Bounds on the magnetization curve of the spin-1/2 Heisenberg antiferromagnet on the pendant-spin ruby lattice, J = (1, 1, 1)

Spins 1/2 sit on the infinite ruby lattice with one extra site hanging from every site. Its 2D cell has twelve sites (A1 to A6, B1 to B6), and A4(0,1) is A4 shifted by (0,1) cells. Each cell's 18 bonds form three symmetry classes:
class 1, J₁ = 1: A1–A3, A1–A6, A2–A4, A2–A5, A3–A6, A4–A5 (making triangles)
class 2, J₂ = 1: A1–A2, A1–A4(0,1), A2–A3(−1,0), A3–A5(0,1), A4–A6(−1,0), A5–A6 (making hexagons)
class 3, J₃ = 1: A1–B1, A2–B2, A3–B6, A4–B3, A5–B4, A6–B5 (to the pendant sites, making dimers)
H = Σ J Sᵢ·Sⱼ − h Σ Sᶻᵢ counts each bond once, with ħ = 1. Bound the ground-state energy per site e at every h ≥ 0, and the field h* at which all spins become polarized.

Decimal bounds and ranges are rounded outwards (lower ends down, upper ends up). Gaps come from the rounded bounds.

Let c₁, c₂, c₃ be the mean of ⟨S·S⟩ over each class, and m that of ⟨Sᶻ⟩, which by site letter is m = (1/2)m(A) + (1/2)m(B). Then e = (1/2)c₁ + (1/2)c₂ + (1/2)c₃ − hm. A piece with total spin T has Tᶻ ≤ T, so any rising line under its levels, plotted against T, is an operator inequality in Tᶻ. Averaged over the piece's symmetry copies, it holds for these means in any state. S₁, S₂, … are a piece's spins as listed, and a sum of spins shares its letter with its quantum number.

The bond A1–A3 has levels −3/4, 1/4 at T = 0, 1, so c₁ ≥ max[−3/4, 2m(A) − 3/4].
The bond A1–A2 likewise gives c₂ ≥ max[−3/4, 2m(A) − 3/4].
The bond A1–B1 likewise gives c₃ ≥ max[−3/4, m(A) + m(B) − 3/4].
(a) On the triangle {A1, A3, A6}, T = S₁+S₂+S₃ gives S₁·S₂ + S₁·S₃ + S₂·S₃ = (1/2)T(T+1) − 9/8. Its lowest level for each T is −3/4, 3/4 at T = 1/2, 3/2, and Tᶻ averages to 3m(A). So
  3c₁ ≥ max[−3/4, (9/2)m(A) − 3/2].
(b) On the three-arm star {A1, A2, B1, A4(0,1)}, K = S₂+S₃+S₄ and T = S₁+K give S₁·K = (1/2)T(T+1) − (1/2)K(K+1) − 3/8. Its lowest level for each T is −3/4, −5/4, 3/4 at T = 0, 1, 2, and Tᶻ averages to 3m(A) + m(B). So
  2c₂ + c₃ ≥ max[−5/4, 6m(A) + 2m(B) − 13/4].
(c) On the 5-site piece {A1, A2, A4(0,1), A3, A6}, K = S₄+S₅, L = S₂+S₃+K and T = S₁+L give 2S₁·L + S₄·S₅ = T(T+1) − L(L+1) + (1/2)K(K+1) − 3/2. Its lowest level for each T is −11/4, −11/4, 9/4 at T = 1/2, 3/2, 5/2, and Tᶻ averages to 5m(A). So
  5c₁ + 4c₂ ≥ max[−11/4, 25m(A) − 41/4].

Minimizing e under these, with c₁ ≤ 1/4, c₂ ≤ 1/4, c₃ ≤ 1/4, |m(A)| ≤ 1/2 and |m(B)| ≤ 1/2, gives a broken line:
h | optimal c₁, c₂, c₃ | optimal m(A), m(B) | e ≥
0 to 1/2 | −1/4, −1/4, −3/4 | 1/6, −1/6 | −5/8
1/2 to 9/10 | −1/4, −3/8, −1/2 | 1/6, 1/12 | −9/16 − (1/8)h
9/10 to 7/5 | −11/100, −11/20, −3/20 | 1/10, 1/2 | −81/200 − (3/10)h
7/5 to 9/2 | −29/124, −49/124, −9/124 | 11/62, 1/2 | −87/248 − (21/62)h
above 9/2 | 1/4, 1/4, 1/4 | 1/2, 1/2 | 3/8 − (1/2)h
As e is concave in h, and its slope is at least −1/2, only the corners need proof, each by a positive combination of the inequalities:
  h = 0: e = (1/4)c₃ + (1/2)c₁ + (1/4)(2c₂ + c₃) ≥ −3/16 − 1/8 − 5/16 = −5/8
  h = 1/2: e = (1/4)(c₃ − m(A) − m(B)) + (1/2)c₁ + (1/4)(2c₂ + c₃) ≥ −3/16 − 1/8 − 5/16 = −5/8
  h = 9/10: e = (9/20)(c₃ − m(A) − m(B)) + (1/20)(2c₂ + c₃) + (1/10)(5c₁ + 4c₂) ≥ −27/80 − 1/16 − 11/40 = −27/40
  h = 7/5: e = (1/5)(−m(B)) + (1/10)(c₂ − 2m(A)) + (1/2)(c₃ − m(A) − m(B)) + (1/10)(5c₁ + 4c₂) ≥ −1/10 − 3/40 − 3/8 − 11/40 = −33/40
  h = 9/2: e = (7/4)(−m(B)) + (1/2)(c₂ − 2m(A)) + (1/2)(c₃ − m(A) − m(B)) + (1/4)(2c₁ − 3m(A)) ≥ −7/8 − 3/8 − 3/8 − 1/4 = −15/8

Trial states give upper bounds. In the cone state the spins have azimuth 0° at A1, 180° at A2, 120° at A3, 300° at A4, 60° at A5, 240° at A6, 180° at B1, 0° at B2, 120° at B3, 240° at B4, 60° at B5, 300° at B6, advancing by 120° and 240° per cell along the axes, and one polar angle θ. So e ≤ −(5/16) sin²θ + (3/8) cos²θ − (1/2)h cos θ, which is least at cos θ = (4/11)h, up to 1.
State 1 has each class-3 bond at its lowest level with T = Tᶻ = 0: c₁ = 0, c₂ = 0, c₃ = −3/4 and m = 0, so e ≤ −3/8.
State 2 has each class-1 triangle at its lowest level with T = Tᶻ = 1/2, shared equally by its sites, and the other spins up: c₁ = −1/4, c₂ = 1/36, c₃ = 1/12 and m = 1/3, so e ≤ −5/72 − (1/3)h.
State 3 has all spins up: c₁ = 1/4, c₂ = 1/4, c₃ = 1/4 and m = 1/2, so e ≤ 3/8 − (1/2)h.

The pieces are added one at a time below. Gaps are relative to 0.375, the size of the trial energy at h = 0. The last column is what the inequalities allow once e is at most the trial energy, before that is rounded.
h | e ≥ from bonds | with (a) | with (b) | with (c) | e ≤ | gap | m over its saturated value
0 | −1.125 | −0.875 | −0.625 | −0.625 | −0.375 (state 1) | 67% | ≤ 0.65
1 | −1.125 | −0.875 | −0.775 | −0.705 | −0.403 (cone) | 81% | ≤ 0.85
2 | −1.375 | −1.125 | −1.075 | −1.029 | −0.736 (state 2) | 78% | 0.14 to 0.92
3 | −1.625 | −1.375 | −1.375 | −1.367 | −1.125 (state 3) | 65% | 0.42 to 1.00
4 | −1.875 | −1.709 | −1.709 | −1.706 | −1.625 (state 3) | 22% | 0.61 to 1.00

Above h = 9/2 the lower bound equals the polarized state's energy, so h* ≤ 9/2. The cone is lower than that state up to h = 11/4. Small tilts εu, with u = 8, −6, −6, −6, 8, −6, −1, 1, 1, −1, 1, 1 on A1, A2, A3, A4, A5, A6, B1, B2, B3, B4, B5, B6 and reversed with each step along the first axis, do better. As Σ(uᵢ − uⱼ)² is 784, 1072 and 358 by class, they change a cell's energy by ε²/2 times hΣSᵢuᵢ² − ΣJSᵢSⱼ(uᵢ − uⱼ)² = 139h − 1107/2, which is negative for h < 1107/278. So 3.982 ≤ h* ≤ 4.500.